# Decoupling the two spins with squares of Cholesky vectors: the π electrons of the anion O=C(F)[S-] with its C–S bond stretched to 2.25 Å

The anion CFOS⁻ (SMILES O=C(F)[S-]), with its C–S bond stretched from 1.65 to 2.25 Å. Bond lengths in Å: O–C 1.20. We keep 6 electrons in 4 localized RHF/6-31G orbitals, and freeze the other 34. Filled in the mean field: 1 = p(F), 2 = π(O–C), 3 = p(S). Empty: 4 = π*(O–C). The exchange integrals (pq|pq) listed below are rounded up, to keep the repulsion positive.

H = Σ h_pq E_pq + ½ Σ (pq|rs) (E_pq E_rs − δ_qr E_ps), where E_pq = a†_p↑ a_q↑ + a†_p↓ a_q↓. It is defined by these rounded integrals, in millihartree, with h_pq = h_qp and (pq|rs) = (qp|rs) = (rs|pq). Any others are zero.
h11 = −2177, h22 = −1850, h33 = −1286, h44 = −1534, h12 = −41, h13 = −7, h14 = −40, h23 = −23, h24 = 32, h34 = 61
(11|11) = 865, (11|22) = 259, (11|33) = 167, (11|44) = 328, (22|22) = 604, (22|33) = 177, (22|44) = 508, (33|33) = 444, (33|44) = 211, (44|44) = 549
(12|12) = 4, (13|13) = 1, (14|14) = 29, (23|23) = 2, (24|24) = 148, (34|34) = 10
(11|12) = −7, (11|13) = −7, (11|14) = 106, (11|23) = 6, (11|24) = −46, (11|34) = −19, (22|12) = −11, (22|13) = 5, (22|14) = −36, (22|23) = −9, (22|24) = 108, (22|34) = −36, (33|12) = 4, (33|13) = −2, (33|14) = −7, (33|24) = −26, (33|34) = 33, (44|12) = 6, (44|13) = 5, (44|14) = −33, (44|23) = 4, (44|24) = −22, (44|34) = −38
(12|14) = −4, (12|23) = 2, (12|24) = −20, (13|14) = −2, (13|34) = −1, (14|24) = −1, (14|34) = 3, (23|24) = −15, (23|34) = −1, (24|34) = 1

Proved bounds are rounded outwards, and the gaps between them come from the printed numbers. Means, estimates and other approximate numbers below are rounded one at a time, so a list of them can miss its exact total in the last digit, and one that shows as zero may just be small. The bounds and gains that are used to compare choices come from unrounded coefficients, so a proof with rounded ones can differ from them. Choices that are combined are tuned again together, so their gains do not simply add.

The aim is to bound the lowest energy E of 6 electrons from below. Every level has a state with three electrons of each spin. One spin then has 4 states, against 16 for both together. So the plan is to pay for the repulsion between opposite spins with squares, and to solve what is left for each spin exactly.

## A trial state

H is small enough to diagonalize numerically, so we use the ground state and its energy to choose a short trial state, allowing up to seven configurations and 26 determinants in all. For an upper bound, mix these configurations, where |2↑2↓⟩ means a†_1↑ a†_1↓ a†_2↑ a†_3↑ a†_3↓ a†_4↓ acting on the vacuum, and so on:
φ1 = |2220⟩
φ2 = |2022⟩
φ3 = |2↑2↓⟩ − |2↓2↑⟩
The determinant |2220⟩ has the energy −2·2177 − 2·1850 − 2·1286 + 865 + 604 + 444 + 4·259 + 4·167 + 4·177 − 2·4 − 2·1 − 2·2 = −6315. By the Slater–Condon rules, the lower triangle of ⟨φi|H + 6315|φj⟩ is
φ1: 0
φ2: 148, 923
φ3: 2, −258, 1082
Take ψ = 50 φ1 − 8 φ2 − 2 φ3. Then ⟨ψ|H + 6315|ψ⟩ = −63656 and ⟨ψ|ψ⟩ = 2572, so E ≤ −6315 − 63656/2572 ≤ −6339.7.

## The repulsion between the spins

For one spin, let δn1 be the occupation of orbital 1 less its value in φ1, let T12 = a†_1 a_2 + a†_2 a_1, and so on, and let X_pq be δn_p for p = q and T_pq for p < q. Then
H = −3119 + H↑ + H↓ + C, with C = Σ (pq|rs) X_pq↑ X_rs↓.
Here H↑ has all the terms that act only on up electrons, along with the mean field of the down electrons in φ1, and likewise H↓. Eliminate δn4, since the δn add up to zero, and factorize C by Cholesky's method, each time taking the largest remaining diagonal element among the T that excite φ1. With the vectors rounded, and their weights lowered to keep the rest positive,
C = 141 L1↑ L1↓ + 28 L2↑ L2↓ + 9 L3↑ L3↓ + C′
L1 = T24 − 0.16 δn1 + 0.88 δn2 − 0.03 δn3 − 0.14 T12 − 0.01 T14 − 0.1 T23 + 0.01 T34
L2 = T14 + 4.79 δn1 − 0.06 δn2 + 0.9 δn3 − 0.14 T12 − 0.07 T13 + 0.01 T24 + 0.1 T34
L3 = T34 + 0.6 δn1 + 0.1 δn2 + 7.06 δn3 + 0.06 T12 − 0.08 T13 + 0.02 T14 − 0.09 T23 − 0.05 T24
Exact elimination shows that the matrix of C′ is positive too, so C′ is a sum of more such terms.

## The plain squares

The square (L↑ + L↓)² shows that L↑ L↓ ≥ −½ L↑² − ½ L↓². Using this for every term cancels the repulsion within each spin too, and leaves each spin the one-electron operator
F = −1691.5 − 44.5 δn1 − 149 δn2 + 61.5 δn3 + 192 δn4 − 59.5 T12 − 13 T13 + 60 T14 − 25 T23 + 63.5 T24 + 28 T34
Its lowest eigenvalue, rounded down and checked in exact arithmetic, gives Onsager's bound, E ≥ −3119 − 2·1715.6 = −6550.2, which is about 210.5 below the upper bound. In φ1, each T_ia from a filled to an empty orbital has ⟨T_ia²⟩ = 1, so these squares have the mean Σ (ia|ia) = 29 + 148 + 10 = 187.

## Squares that nearly vanish

Let A be the anti-Hermitian partner of L, with a†_i a_a − a†_a a_i in place of each such T_ia, and no other terms. Then L + A annihilates φ1. For any w > 0 and any y,
w |L↑ + y A↑ + L↓/4w|² = ½ L↑ L↓ + w |L↑ + y A↑|² + L↓²/16w,
where |B|² = B†B, and the same square with the spins exchanged pays for the other half. The plain square has w = ¼ and y = 0. With y near 1, a larger w lowers φ1 less, but lowers the state that L excites more. Suppose that L has the weight K, and that the state excited by its first T lies Δ above φ1 in F. If nothing else mattered, the best values would be w = √(Δ² + K²)/4K and y = Δ/√(Δ² + K²), and would raise the bound by K + Δ − √(Δ² + K²).

That estimate takes each vector alone, and ignores all other states and terms. The last column is what each really adds to those above it, with every w and y tuned (computed, not proved).

| vector | K | Δ | estimated w | estimated gain | computed gain |
| --- | --- | --- | --- | --- | --- |
| L1 | 141 | 341 | 0.7 | 113.0 | 100.6 |
| L2 | 28 | 236.5 | 2.1 | 26.3 | 42.9 |
| L3 | 9 | 130.5 | 3.6 | 8.7 | 21.5 |

Treat L1, L2 and L3, and keep the plain squares for the rest. Each spin is then left with the matrix F − Σ K (w |L + y A|² + L²/16w − ½ L²). Rounding can spoil the best w and y, so for a proof we tune them three times, with different safety margins, and keep the best rounded set.
Tuning gives (w, y) = (0.45, 1.02) for L1, (w, y) = (0.45, 1) for L2 and (w, y) = (0.41, 1.12) for L3. With one spin's occupations written in a row, the diagonal elements of its matrix are then about
1110: −1627, 1101: −1605, 1011: −1569, 0111: −1553
Its lowest eigenvector has a weight of about 0.94 on the mean field, and its lowest eigenvalue is at least −1633.2. So E ≥ −3119 − 2·1633.2 = −6385.4.

The lower bound is at most 45.7 below the upper bound. Evaluating each nonnegative part in ψ shows where that slack lies.

| part | slack |
| --- | --- |
| the squares for L1 | 14.8 |
| the squares for L2 | 7.6 |
| the squares for L3 | 2.8 |
| the plain squares for the rest of C | 8.1 |
| each spin's matrix, above its lowest eigenvalue | 12.4 |

## Recentring

Each spin can now move away from the mean field without paying for the repulsion between the two spins' displacements. To make it pay, measure each X from a new centre x. Then
C = Σ (pq|rs) [(X↑ − x)_pq (X↓ − x)_rs + x_pq (X↑ + X↓ − x)_rs].
Treat the first term as before, with the same A, and give each spin its own linear term and half of the constant. The best centres are the means of the X in the lowest state, or mixture of states, that results.

In the present eigenvector, the largest means are about −0.09 for T14, −0.43 for T24 and −0.11 for T34. A numerical search leads to the centres −0.02 for δn1, −0.04 for δn2, −0.01 for δn3, 0.07 for δn4, 0.05 for T12, −0.03 for T13, −0.05 for T14, 0.05 for T23, −0.01 for T24 and −0.05 for T34.
Tuning gives (w, y) = (0.53, 0.93) for L1, (w, y) = (0.47, 1.04) for L2 and (w, y) = (0.43, 1.14) for L3. With one spin's occupations written in a row, the diagonal elements of its matrix are then about
1110: −1626, 1101: −1583, 1011: −1576, 0111: −1517
Its lowest eigenvector has a weight of about 0.99 on the mean field, and its lowest eigenvalue is at least −1626.5. So E ≥ −3119 − 2·1626.5 = −6372.

The lower bound is at most 32.3 below the upper bound. Evaluating each nonnegative part in ψ shows where that slack lies.

| part | slack |
| --- | --- |
| the squares for L1 | 9.2 |
| the squares for L2 | 9.0 |
| the squares for L3 | 3.1 |
| the plain squares for the rest of C | 8.2 |
| each spin's matrix, above its lowest eigenvalue | 2.9 |
| rounding of the total and of the rows above | −0.1 |

## Result

So −6372.0 ≤ E ≤ −6339.7 is proved for this Hamiltonian. The window is 32.3 millihartree wide, against the 24.7 by which the upper bound lies below the mean-field determinant. Diagonalizing in floating point gives E ≈ −6340.4, which isn't part of the proof.

# The same method for the π electrons of the anion O=C(F)[S-] with its C–S bond stretched to 3.20 Å

The anion CFOS⁻ (SMILES O=C(F)[S-]), with its C–S bond stretched from 1.65 to 3.20 Å. Bond lengths in Å: O–C 1.20. We keep 6 electrons in 4 localized RHF/6-31G orbitals, and freeze the other 34. Filled in the mean field: 1 = p(F), 2 = π(O–C), 3 = p(S). Empty: 4 = π*(O–C). The exchange integrals (pq|pq) listed below are rounded up, to keep the repulsion positive.

H = Σ h_pq E_pq + ½ Σ (pq|rs) (E_pq E_rs − δ_qr E_ps), where E_pq = a†_p↑ a_q↑ + a†_p↓ a_q↓. It is defined by these rounded integrals, in units of 5 millihartree, with h_pq = h_qp and (pq|rs) = (qp|rs) = (rs|pq). Any others are zero.
h11 = −412, h22 = −346, h33 = −240, h44 = −277, h12 = −7, h14 = −9, h24 = 1, h34 = 2
(11|11) = 172, (11|22) = 51, (11|33) = 26, (11|44) = 66, (22|22) = 122, (22|33) = 27, (22|44) = 101, (33|33) = 93, (33|44) = 30, (44|44) = 111
(12|12) = 1, (14|14) = 6, (24|24) = 29, (34|34) = 1
(11|12) = −2, (11|14) = 21, (11|24) = −9, (11|34) = −1, (22|12) = −2, (22|14) = −7, (22|24) = 22, (22|34) = −1, (33|14) = −1, (33|24) = −3, (33|34) = 1, (44|12) = 1, (44|14) = −7, (44|24) = −5, (44|34) = −1
(12|14) = −1, (12|24) = −4

The aim is to bound the lowest energy E of 6 electrons from below. Every level has a state with three electrons of each spin. One spin then has 4 states, against 16 for both together.

## A trial state

H is small enough to diagonalize numerically, so we use the ground state and its energy to choose a short trial state, allowing up to seven configurations and 26 determinants in all. For an upper bound, mix these configurations, where |2↑2↓⟩ means a†_1↑ a†_1↓ a†_2↑ a†_3↑ a†_3↓ a†_4↓ acting on the vacuum, and so on:
φ1 = |2220⟩
φ2 = |2022⟩
φ3 = |2↑2↓⟩ − |2↓2↑⟩
The determinant |2220⟩ has the energy −2·412 − 2·346 − 2·240 + 172 + 122 + 93 + 4·51 + 4·26 + 4·27 − 2·1 = −1195. By the Slater–Condon rules, the lower triangle of ⟨φi|H + 1195|φj⟩ is
φ1: 0
φ2: 29, 187
φ3: 0, −54, 214
Take ψ = 50 φ1 − 8 φ2 − 2 φ3. Then ⟨ψ|H + 1195|ψ⟩ = −12104 and ⟨ψ|ψ⟩ = 2572, so E ≤ −1195 − 12104/2572 ≤ −1199.70.

## The repulsion between the spins

For one spin, let δn1 be the occupation of orbital 1 less its value in φ1, let T12 = a†_1 a_2 + a†_2 a_1, and so on, and let X_pq be δn_p for p = q and T_pq for p < q. Then
H = −595 + H↑ + H↓ + C, with C = Σ (pq|rs) X_pq↑ X_rs↓.
Eliminate δn4, since the δn add up to zero, and factorize C by Cholesky's method, each time taking the largest remaining diagonal element among the T that excite φ1. With the vectors rounded, and their weights lowered to keep the rest positive,
C = 28.8 L1↑ L1↓ + 5.9 L2↑ L2↓ + 0.9 L3↑ L3↓ + C′
L1 = T24 − 0.14 δn1 + 0.93 δn2 + 0.07 δn3 − 0.14 T12
L2 = T14 + 4.67 δn1 + δn3 − 0.17 T12
L3 = T34 + 2 δn3
Exact elimination shows that the matrix of C′ is positive too, so C′ is a sum of more such terms.

## The plain squares

The square (L↑ + L↓)² shows that L↑ L↓ ≥ −½ L↑² − ½ L↓². Using this for every term cancels the repulsion within each spin too, and leaves each spin the one-electron operator
F = −318 − 3.5 δn1 − 22 δn2 + 5 δn3 + 43.5 δn4 − 13 T12 + 12 T14 + 13 T24
Its lowest eigenvalue, rounded down and checked in exact arithmetic, gives Onsager's bound, E ≥ −595 − 2·322.3 = −1239.6, which is about 39.90 below the upper bound. In φ1, each T_ia from a filled to an empty orbital has ⟨T_ia²⟩ = 1, so these squares have the mean Σ (ia|ia) = 6 + 29 + 1 = 36.

## Squares that nearly vanish

The last column is what each really adds to those above it, with every w and y tuned (computed, not proved).

| vector | K | Δ | estimated w | estimated gain | computed gain |
| --- | --- | --- | --- | --- | --- |
| L1 | 28.8 | 65.5 | 0.6 | 22.75 | 22.00 |
| L2 | 5.9 | 47 | 2.0 | 5.53 | 9.13 |
| L3 | 0.9 | 38.5 | 10.7 | 0.89 | 0.69 |

Treat L1, L2 and L3, and keep the plain squares for the rest.
Tuning gives (w, y) = (0.43, 1.03) for L1, (w, y) = (0.43, 0.94) for L2 and (w, y) = (2.7, 0.91) for L3. With one spin's occupations written in a row, the diagonal elements of its matrix are then about
1110: −305.3, 1101: −296.4, 1011: −295.3, 0111: −288.2
Its lowest eigenvector has a weight of about 0.96 on the mean field, and its lowest eigenvalue is at least −306.43. So E ≥ −595 − 2·306.43 = −1207.86.

The lower bound is at most 8.16 below the upper bound.

| part | slack |
| --- | --- |
| the squares for L1 | 3.42 |
| the squares for L2 | 1.67 |
| the squares for L3 | 0.08 |
| the plain squares for the rest of C | 0.66 |
| each spin's matrix, above its lowest eigenvalue | 2.33 |

## Recentring

Each spin can now move away from the mean field without paying for the repulsion between the two spins' displacements. To make it pay, measure each X from a new centre x.

In the present eigenvector, the largest means are about −0.21 for T14, −0.34 for T24 and 0.08 for T34. A numerical search leads to the centres −0.02 for δn1, −0.05 for δn2, 0.07 for δn4, 0.06 for T12, −0.05 for T14, −0.01 for T24 and 0.05 for T34.
Tuning gives (w, y) = (0.53, 0.91) for L1, (w, y) = (0.45, 1.06) for L2 and (w, y) = (4.1, 0.94) for L3. With one spin's occupations written in a row, the diagonal elements of its matrix are then about
1110: −304.9, 1101: −304.4, 1011: −297.0, 0111: −282.8
Its lowest eigenvector has a weight of about 0.86 on the mean field, and its lowest eigenvalue is at least −304.93. So E ≥ −595 − 2·304.93 = −1204.86.

The lower bound is at most 5.16 below the upper bound.

| part | slack |
| --- | --- |
| the squares for L1 | 2.03 |
| the squares for L2 | 1.91 |
| the squares for L3 | 0.07 |
| the plain squares for the rest of C | 0.67 |
| each spin's matrix, above its lowest eigenvalue | 0.47 |
| rounding of the total and of the rows above | 0.01 |

## Result

So −1204.86 ≤ E ≤ −1199.70 is proved for this Hamiltonian. The window is 5.16 wide (about 26 millihartree), against the 4.7 by which the upper bound lies below the mean-field determinant. Diagonalizing in floating point gives E ≈ −1199.84, which isn't part of the proof.